Certified bond orders and spin densities of an acyclic C₁₂H₁₄ non-Kekulé diradical in the Hubbard model

The molecule is C₁₂H₁₄, with the SMILES [CH2]C(=C)C(=C)C(=C)C(=C)C([CH2])=C. Its 12 carbons, numbered in that order, have one π orbital each, and the 11 bonds are 1–2–3, 4–5, 6–7, 8–9, 10–11, 2–4, 4–6, 6–8, 8–10 and 10–12. The Hamiltonian is H = −t Σ hᵢⱼ + U Σ nᵢ↑nᵢ↓, where hᵢⱼ = Σσ (c†ᵢσ cⱼσ + h.c.) hops along a bond. Here t = 1 and U = 1.5, so energies are in units of t.

Consider the lowest state of this finite lattice model with 12 π electrons and total spin S = Sᶻ = 1, or the equal mixture if there are several. We bound its expectation values of 12 local operators X, such as h₄₅, Sᶻ₁, n₁↑n₁↓ and S₄·S₅. A bond's order is ⟨hᵢⱼ⟩/2.

Bounds are rounded outwards (lower ones down, upper ones up). Ratios and percentages come from the printed numbers.

The Hückel levels are ±2.264, ±1.848, ±1.279, ±0.765, ±0.488 and 0 (twice), so 12 free electrons leave an open shell, with two in the two orbitals at 0. A Lanczos vector of spin 1 over 627,264 determinants shows that the lowest triplet has ⟨H⟩ ≤ −9.7487, against −9.2697 for the best determinant found, a correlation energy of 0.4790. So that triplet's ⟨X⟩ lies between the least and greatest values over all moments that obey its ceiling on ⟨H⟩, make ⟨A†B⟩ a positive semidefinite matrix, and have ⟨A†Z⟩ = 0 for Z = Σnᵢ − 12 and the total Sᶻ − 1 and S⁺. They are also invariant under particle–hole conjugation and the eight permutations of the atoms that preserve H. A and B run over 1, cᵢσ, nᵢ, nᵢ↑nᵢ↓, cᵢ↑cᵢ↓ and the spins Sᵢ and the families below, together with adjoints, spin-rotated images and i ↔ j.

level | added | moments | ⟨H⟩ ≥ | room under the ceiling | room/correlation energy | seconds for all X
1 | nᵢ↓cᵢ↑ on the 12 atoms | 288 | −10.0451 | 0.2964 | 62% | 4.7
2 | Sᶻᵢcⱼ↑ + S⁻ᵢcⱼ↓ on the 11 bonds | 522 | −9.8363 | 0.0876 | 18% | 12
3 | Sᶻᵢcₖ↑ + S⁻ᵢcₖ↓ on the 15 pairs i, k two bonds apart; nᵢcⱼ↑ on the 11 bonds | 1530 | −9.7848 | 0.0361 | 7.5% | 160
4 | stationarity conditions, ⟨[H, A†B]⟩ = 0, true of any eigenstate, for A and B of the form cᵢ↑ or nᵢ↓cᵢ↑ | 1595 | −9.7845 | 0.0358 | 7.5% | 200

Each end of each interval on ⟨X⟩ has its own verified certificate.

X | free electrons | level 1 | level 2 | level 3 | level 4 | symmetry-averaged trial state
h₁₂ | 1.319 | [1.00, 1.39] | [1.12, 1.34] | [1.180, 1.309] | [1.202, 1.286] | 1.257
h₂₄ | 0.709 | [0.29, 1.17] | [0.49, 0.98] | [0.564, 0.876] | [0.654, 0.778] | 0.702
h₄₅ | 1.697 | [1.00, 1.81] | [1.33, 1.74] | [1.441, 1.694] | [1.482, 1.660] | 1.604
h₄₆ | 0.769 | [0.37, 1.18] | [0.54, 1.01] | [0.620, 0.918] | [0.697, 0.842] | 0.751
h₆₇ | 1.662 | [0.66, 1.89] | [1.16, 1.78] | [1.341, 1.715] | [1.403, 1.662] | 1.579
h₄₅ − h₂₄ | 0.988 | [−0.01, 1.40] | [0.42, 1.19] | [0.608, 1.092] | [0.730, 0.977] | 0.902
Sᶻ₁ | 0.250 | [0.03, 0.36] | [0.174, 0.332] | [0.228, 0.318] | [0.241, 0.300] | 0.282
Sᶻ₂ | 0.000 | [−0.21, 0.16] | [−0.15, 0.06] | [−0.116, 0.016] | [−0.076, −0.022] | −0.052
n₁↑n₁↓ | 0.188 | [0.047, 0.174] | [0.085, 0.155] | [0.100, 0.146] | [0.104, 0.139] | 0.124
n₂↑n₂↓ | 0.250 | [0.123, 0.299] | [0.159, 0.241] | [0.174, 0.227] | [0.176, 0.226] | 0.202
S₂·S₄ | −0.047 | [−0.56, 0.55] | [−0.19, 0.02] | [−0.121, −0.019] | [−0.114, −0.023] | −0.063
S₄·S₅ | −0.270 | [−0.63, 0.63] | [−0.447, −0.262] | [−0.415, −0.301] | [−0.397, −0.313] | −0.365

Level 1 proves that the interaction lowers ⟨n₁↑n₁↓⟩. Level 2 proves that bond 4–5 has a higher order than 2–4. Level 3 proves that the interaction lowers ⟨S₄·S₅⟩. Level 4 proves that the spin density on atom 2 is negative. Subtracting level 4's intervals of h₄₅ and h₂₄ would give [0.704, 1.006], 1.22 times as wide as bounding the difference itself. Stationarity narrows the intervals by 6% for n₂↑n₂↓ up to 60% for h₂₄.

A worse trial state raises the ceiling. At level 3 the interval for h₂₄ then grows like this:

ceiling raised by | room | interval | width/√room
0 | 0.0361 | [0.564, 0.876] | 1.6
0.04 | 0.0761 | [0.493, 0.944] | 1.6
0.1 | 0.1361 | [0.414, 1.017] | 1.6
0.5 | 0.5361 | [0.106, 1.287] | 1.6

From the first row to the third, the width goes as the room to the power 0.50, near the ½ expected if the least energy at fixed ⟨X⟩ is quadratic in ⟨X⟩.